Critical couplings of the tail 1/r⁶ with interior 2 − r in four dimensions, from Birman–Schwinger traces

In the continuum in four dimensions, H = −∇² − g v(r) (ħ = 1, mass ½), with v(r) = 2 − r for r < 1 and v(r) = 1/r⁶ beyond. Bound states with ℓ = 0 appear at couplings g₁ < g₂ < …. Bound the first two from the sums Tₙ = Σⱼ gⱼ⁻ⁿ, then repeat for ℓ = 1 and for ℓ = 2.

Bounds are rounded outwards (lower ones down, upper ones up). Percentages come from the printed numbers.

At zero energy and r < 1 the radial function is f, with f″ + 3f′/r = −g v f and f(0) = 1, and for r > 1 the decaying radial function is h/r², with h″ − h′/r = −g v h and h(∞) = 1. They match when the Jost function D(g) = f h + (f′h − f h′)/2, at r = 1, vanishes. In f = Σ(−g)ⁿfₙ and h = Σ(−g)ⁿhₙ, each order multiplies by v and then turns r^p into r^(p+2)/((p + 2)(p + 4)) inside, and r^(−p) into r^(2−p)/((p − 2)p) outside. With D = Σ(−g)ⁿdₙ:

f₁ = r²/4 − r³/15 and h₁ = 1/(24r⁴), so at r = 1, f₁ = 11/60, f₁′ = 3/10, h₁′ = −1/6
d₁ = 1/3 + 1/8 = 11/24 ≈ 0.4583333
f₂ = r⁴/48 − 23r⁵/2100 + r⁶/720 and h₂ = 1/(1920r⁸), so at r = 1, f₂ = 71/6300, f₂′ = 31/840, h₂′ = −1/240
d₂ = 107/3600 + 7/240 + 1/384 = 1771/28800 ≈ 0.06149306
f₃ = r⁶/1152 − 359r⁷/529200 + 173r⁸/1008000 − r⁹/71280 and h₃ = 1/(322560r¹²), so at r = 1, f₃ = 30323/87318000, f₃′ = 28381/16632000, h₃′ = −1/26880
d₃ = 15247/12700800 + 439/201600 + 1/1800 + 1/46080 = 80377/20321280 ≈ 0.003955312
d₄ ≈ 0.0001499543, d₅ ≈ 3.756316×10⁻⁶, d₆ ≈ 6.687059×10⁻⁸

Decimals are shown rounded, and later steps use unrounded values. D is the determinant Π(1 − g/gⱼ) of a positive kernel, so T₁ = d₁, T₂ = d₁T₁ − 2d₂, and so on by Newton's identities:

T₂ = 121/576 − 1771/14400 = 209/2400 ≈ 0.08708333
T₃ = 2299/57600 − 19481/691200 + 80377/6773760 = 11099/470400 ≈ 0.02359481
T₄ ≈ 0.010814289 − 0.005355020 + 0.001812851 − 0.000599817 ≈ 0.006672303
T₅ ≈ 0.001901716, T₆ ≈ 0.0005429063

Positivity means Tₙ^(−1/n) < g₁ < Tₙ₋₁/Tₙ. By Bonferroni's inequalities, the first zero of D cut off at order n is a lower bound for odd n and an upper one for even n. A validated node count gives 3.5012411 < g₁ < 3.5012412, and brackets give each printed bound's relative error, from the middle of that interval.

n | Tₙ^(−1/n) | Tₙ₋₁/Tₙ | zero at order n
1 | 2.18 (38%) | none | 2.18 (38%)
2 | 3.38 (3.5%) | 5.27 (51%) | none
3 | 3.486 (0.44%) | 3.70 (5.7%) | 3.38 (3.5%)
4 | 3.4988 (0.070%) | 3.537 (1.0%) | 3.514 (0.36%)
5 | 3.50082 (0.012%) | 3.5086 (0.21%) | 3.50045 (0.023%)
6 | 3.501164 (0.0022%) | 3.5029 (0.047%) | 3.501279 (0.0011%)

Four traces also define a 2×2 Ritz problem, (T₁ − gT₂)(T₃ − gT₄) = (T₂ − gT₃)², or g² − 41.24022g + 132.7835 = 0. Its roots G₁ ≈ 3.520244 and G₂ ≈ 37.720 give g₁ ≤ 3.521, 1.8 times closer than T₃/T₄, and g₂ ≤ 37.8. Taking G₂⁻⁴ ≈ 4.94×10⁻⁷ out of T₄ raises that trace's bound from 3.498896 to g₁ ≥ 3.498960, which removes 2.7% of its error. Taking G₁⁻² ≈ 0.080696 out of T₂ gives g₂ ≥ 12.5, which is 20% below the node count's g₂ ≈ 15.552.

For ℓ = 1, the divisors are (p + 2)(p + 6) and (p − 2)(p + 2), and D = f h + (f′h − f h′)/4:
f₁ = r²/6 − r³/21 and h₁ = 1/(32r⁴), so at r = 1, f₁ = 5/42, f₁′ = 4/21, h₁′ = −1/8
d₁ = 1/6 + 1/16 = 11/48 ≈ 0.2291667
f₂ = r⁴/96 − 11r⁵/1890 + r⁶/1260 and h₂ = 1/(3072r⁸), so at r = 1, f₂ = 163/30240, f₂′ = 131/7560, h₂′ = −1/384
d₂ = 7/720 + 1/112 + 1/1024 = 6331/322560 ≈ 0.01962736
f₃ = r⁶/2880 − 667r⁷/2328480 + r⁸/12960 − r⁹/147420 and h₃ = 1/(589824r¹²), so at r = 1, f₃ = 23819/181621440, f₃′ = 823/1297296, h₃′ = −1/49152
d₃ = 23/79380 + 457/967680 + 17/129024 + 1/147456 = 58561/65028096 ≈ 0.0009005492
d₄ ≈ 0.00002598244
T₂ = 121/2304 − 6331/161280 = 713/53760 ≈ 0.01326265
T₃ = 7843/2580480 − 69641/15482880 + 58561/21676032 = 11227/9031680 ≈ 0.001243069
T₄ ≈ 0.0002848699 − 0.0002603107 + 0.0002063759 − 0.0001039298 ≈ 0.0001270053
Then g² − 90.64939g + 782.8081 = 0, so 9.420 ≤ g₁ ≤ 9.67 and, from T₂, 19.7 ≤ g₂ ≤ 81.0.

For ℓ = 2, the divisors are (p + 2)(p + 8) and (p − 2)(p + 4), and D = f h + (f′h − f h′)/6:
f₁ = r²/8 − r³/27 and h₁ = 1/(40r⁴), so at r = 1, f₁ = 19/216, f₁′ = 5/36, h₁′ = −1/10
d₁ = 1/9 + 1/24 = 11/72 ≈ 0.1527778
f₂ = r⁴/160 − 43r⁵/11880 + r⁶/1944 and h₂ = 1/(4480r⁸), so at r = 1, f₂ = 269/85536, f₂′ = 89/8910, h₂′ = −1/560
d₂ = 187/38880 + 11/2592 + 1/1920 = 1489/155520 ≈ 0.009574331
f₃ = r⁶/5760 − 641r⁷/4324320 + 71r⁸/1710720 − r⁹/262440 and h₃ = 1/(967680r¹²), so at r = 1, f₃ = 66277/1050809760, f₃′ = 10067/33359040, h₃′ = −1/80640
d₃ = 7331/64665216 + 8861/51321600 + 37/725760 + 1/322560 ≈ 0.0003401061
d₄ ≈ 7.893671×10⁻⁶
T₂ = 121/5184 − 1489/77760 = 163/38880 ≈ 0.004192387
T₃ = 1793/2799360 − 16379/11197440 + 4398607/4311014400 = 106739/538876800 ≈ 0.0001980768
T₄ ≈ 0.00003026174 − 0.00004013930 + 0.00005196066 − 0.00003157469 ≈ 0.00001050841
Then g² − 160.7667g + 2631.395 = 0, so 17.56 ≤ g₁ ≤ 18.50 and, from T₃, 29.2 ≤ g₂ ≤ 143.

In these two cases node counts give g₁ ≈ 9.4587 and 17.740, and g₂ ≈ 26.928 and 40.787, so g₂/g₁ goes from 4.44 to 2.85 and 2.30. Bargmann's 1/T₁ now falls short of g₁ by 54% and 63%, and T₂^(−1/2) by 8.2% and 13%. These intervals don't order the second ℓ = 0 level and the first ℓ = 2 level, which the node count puts at g ≈ 15.552 and 17.740.